Bounds on BeHeH⁵⁺ (isosceles triangle with apex angle 120°, R = 2 bohr) carried over from other molecules

Two electrons move in the continuum around fixed nuclei: He and H are each a distance R from Be, at an angle of 120°, where R = 2. In atomic units Ĥ = h₁ + h₂ + 1/r₁₂, with h = −∇²/2 − 2/r_He − 4/r_Be − 1/r_H. Energies omit the nuclear repulsion, 4/2 + 8/2 + 2/3.464 ≈ 6.577. The point group is Cs, with He at (1.59, 0, 0), Be at (−0.38, −0.31, 0) and H at (−1.64, 1.24, 0). How well do certified results for other charges and sizes bound the energy E of its lowest singlet and triplet, with no new integral?

Bounds are rounded outwards (lower ones down, upper ones up), with L/κ and its weighted sum rounded down. Percentages come from the printed numbers.

Let another molecule have the certified lower bound L, and fit on some of these centres when enlarged κ times. Scaling gives κT − ΣZ/r + 1/r₁₂ ≥ L/κ with its charges Z, where T is the kinetic energy. From a library of solved molecules of comparable charge and size, a linear program picks some, with weights w that use no more repulsion than Ĥ has (Σw ≤ 1), and leave a share t = 1 − Σwκ ≥ 0 of T. If charges totalling z are missing once w is rounded down, they and tT are bounded like a hydrogenic atom, which costs z²/t for singlets and 5z²/(8t) for triplets. Then E is at least Σ wL/κ less that cost. Each row names a molecule, its charges and the centres that it is put on, and κ is the first two centres' distance here over that in the molecule (rounded up if irrational). The linear program is run with molecules of up to two and then three centres, and a run is left out if it closes under a tenth of the remaining gap to the direct upper bound below.

singlets of diatomics | L | κ | Z at He | Z at Be | Z at H | L/κ | w
BeLi⁵⁺ (4, 3) on Be, He | −16.677 | 2/2 = 1 | 3 | 4 | 0 | −16.677 | 2/3
BeLi⁵⁺ (4, 3) on Be, H | −16.677 | 2/2 = 1 | 0 | 4 | 3 | −16.677 | 1/3
weighted sum |  | 1 | 2 | 4 | 1 | −16.6770 | 1

No charge is missing, so E ≥ −16.6770. From above, the library's best singlet trial function for this shape, that of BeH₂⁴⁺ (1, 4, 1) on He, Be, H, with κ = 1, has T ≤ 13.650, 1/r₁₂ ≤ 2.190 and Σ1/r ≥ 1.001 at He/H and 7.373 at Be, so E ≤ 13.650 + (2.190 − 3·1.001 − 4·7.373) ≤ −16.655.

triplets of diatomics | L | κ | Z at He | Z at Be | Z at H | L/κ | w
BeLi⁵⁺ (4, 3) on Be, He | −15.518 | 2/2 = 1 | 3 | 4 | 0 | −15.518 | 2/3
BeLi⁵⁺ (4, 3) on Be, H | −15.518 | 2/2 = 1 | 0 | 4 | 3 | −15.518 | 1/3
weighted sum |  | 1 | 2 | 4 | 1 | −15.5180 | 1

No charge is missing, so E ≥ −15.5180.

triplets of up to three centres | L | κ | Z at He | Z at Be | Z at H | L/κ | w
BHe₂⁷⁺ (2, 5, 2) on He, Be, H | −20.864 | 2/1.5 = 4/3 | 2 | 5 | 2 | −15.648 | 0.5
LiHe³⁺ (3, 2) on Be, He | −7.841 | 2/3 = 2/3 | 2 | 3 | 0 | −11.762 | 0.5
weighted sum |  | 1 | 2 | 4 | 1 | −13.7050 | 1

No charge is missing, so E ≥ −13.7050. From above, the library's best triplet trial function for this shape, that of LiHeH⁴⁺ (2, 3, 1) on He, Be, H, with κ = 1, has T ≤ 6.624, 1/r₁₂ ≤ 0.524 and Σ1/r ≥ 2.503 at He, 3.545 at Be and 0.801 at H, so E ≤ 6.624 + (0.524 − 2·2.503 − 4·3.545 − 0.801) ≤ −12.839.

Solving this system directly shows the losses. In brackets is each bound's distance from the direct upper bound, relative to the ionization energy (the ion's ground energy, from a separate trial function, less this level's upper bound: −9.501 + 16.661 = 7.160 for ¹A′, −9.501 + 13.357 = 3.856 for ³A′):

spin | direct enclosure | direct, without electron repulsion | carried lower bounds | carried upper bound
singlet | [−16.6615582, −16.6615295] | −19.114 (34%) | −16.6770 (0.22%) | −16.655 (0.091%)
triplet | [−13.357916, −13.357748] | −14.006 (17%) | −15.5180 (56%), −13.7050 (9.0%) | −12.839 (13%)

The carried bounds alone put the triplet at least 2.9500 above the singlet.